A one-dimensional cluster A₂B with contact forces

The real line holds two bosons A of mass 1 and one particle B of mass 4. H = Σpᵢ²/2mᵢ + Σgᵢⱼδ(xᵢ − xⱼ) over three pairs (ħ = 1), where g(AA) = 1 and g(AB) = −2. Is A₂B stable, and where is the bottom E of its spectrum?

Decimal bounds, including those on the margin of stability, are rounded outwards (lower ones down, upper ones up). Percentages come from the printed bounds.

A pair of reduced mass μ has the cusp exp(−κ|x|), with κ = −μg: κ(AA) = −1 × 1/2 = −1/2 and κ(AB) = 2 × 4/5 = 8/5. So AB is bound at −½ × 8/5 × 2 = −8/5.

Hall–Post: the internal kinetic energy is the sum of the pairs' relative ones with weights (mᵢ + mⱼ)/6, and each weight divides that pair's energy. Dropping the AA repulsion leaves E ≥ −2 × (8/5)/(5/6) = −96/25 = −3.8400.

Barta: E is at least the least Hψ/ψ of any positive ψ. The product ψ of the three cusps cancels every δ, and decays in each gap at the rate a = Σκ of the pairs spanning it. With vᵢ = −∂ᵢ ln ψ/mᵢ, the two orderings up to reflection have
ordering | a | v | Hψ/ψ = −Σ½mv² | probability
AAB | 11/10, 16/5 | −11/10, −21/10, 4/5 | −121/200 − 441/200 − 32/25 = −409/100 | 11/27
ABA | 11/10, 11/10 | −11/10, 0, 11/10 | −121/200 − 121/200 = −121/100 | 16/27
The least value, in AAB, proves E ≥ −409/100 = −4.0900. The probabilities go as 1/Πa, halved for ABA with no separate mirror image, and averaging gives E ≤ −143/60 ≤ −2.3833.

The v need not be a gradient. Squaring ∂ᵢ + mᵢvᵢ proves E ≥ −max Σ½mv² whenever the separation speeds of two neighbours, before and after their exchange, add up to at least −2g: −2 for AA and 4 for AB. The optimum rounds to this, with v reversed and negated in mirror images.
ordering | v | Σ½mv²
AAB | −0.75, −1.75, 0.63 | 2.6063
ABA | −1.62, 0, 1.62 | 2.6244
In AAB, for instance, AA has 2 × (−1) = −2 and AB has 2.38 + 1.62 = 4 with ABA. Hence E ≥ −2.6244.

For an upper bound, let the rate in a gap depend freely on the two groups that it separates: a = 1.3 for A–AB and 3 for B–A₂.
ordering | probability | v | Σ½mv² | contacts Σga
AAB | 0.4643 | −1.3, −1.7, 0.75 | 3.415 | 1.3 − 6 = −4.7
ABA | 0.5357 | −1.3, 0, 1.3 | 1.690 | −2.6 − 2.6 = −5.2
The unrounded entries give E ≤ −2.4769, and sums of 3, 8 and 24 such functions, with identical particles told apart and then symmetrized, give −2.5123, −2.5207 and −2.5224 (0.74 s).

Against E ≤ −2.5224, relative gaps are 52% for Hall–Post, 62% for Barta and 3.6% for the unrounded v, whose bound is −2.6142 (7 ms). Dropping the AA repulsion lowers that to −3.233. Uncertified, the optimum's multipliers (and the trial state) give probability 0.563 (0.501) to AAB and 0.437 (0.499) to ABA, while ⟨δ⟩ is 0.43 (0.56) for AA and 1.41 (1.40) for AB.

Thresholds are −8/5 for A + AB and 0 for B + A₂. So A₂B is stable, by at least 0.9224 and at most 1.0142, against A + AB.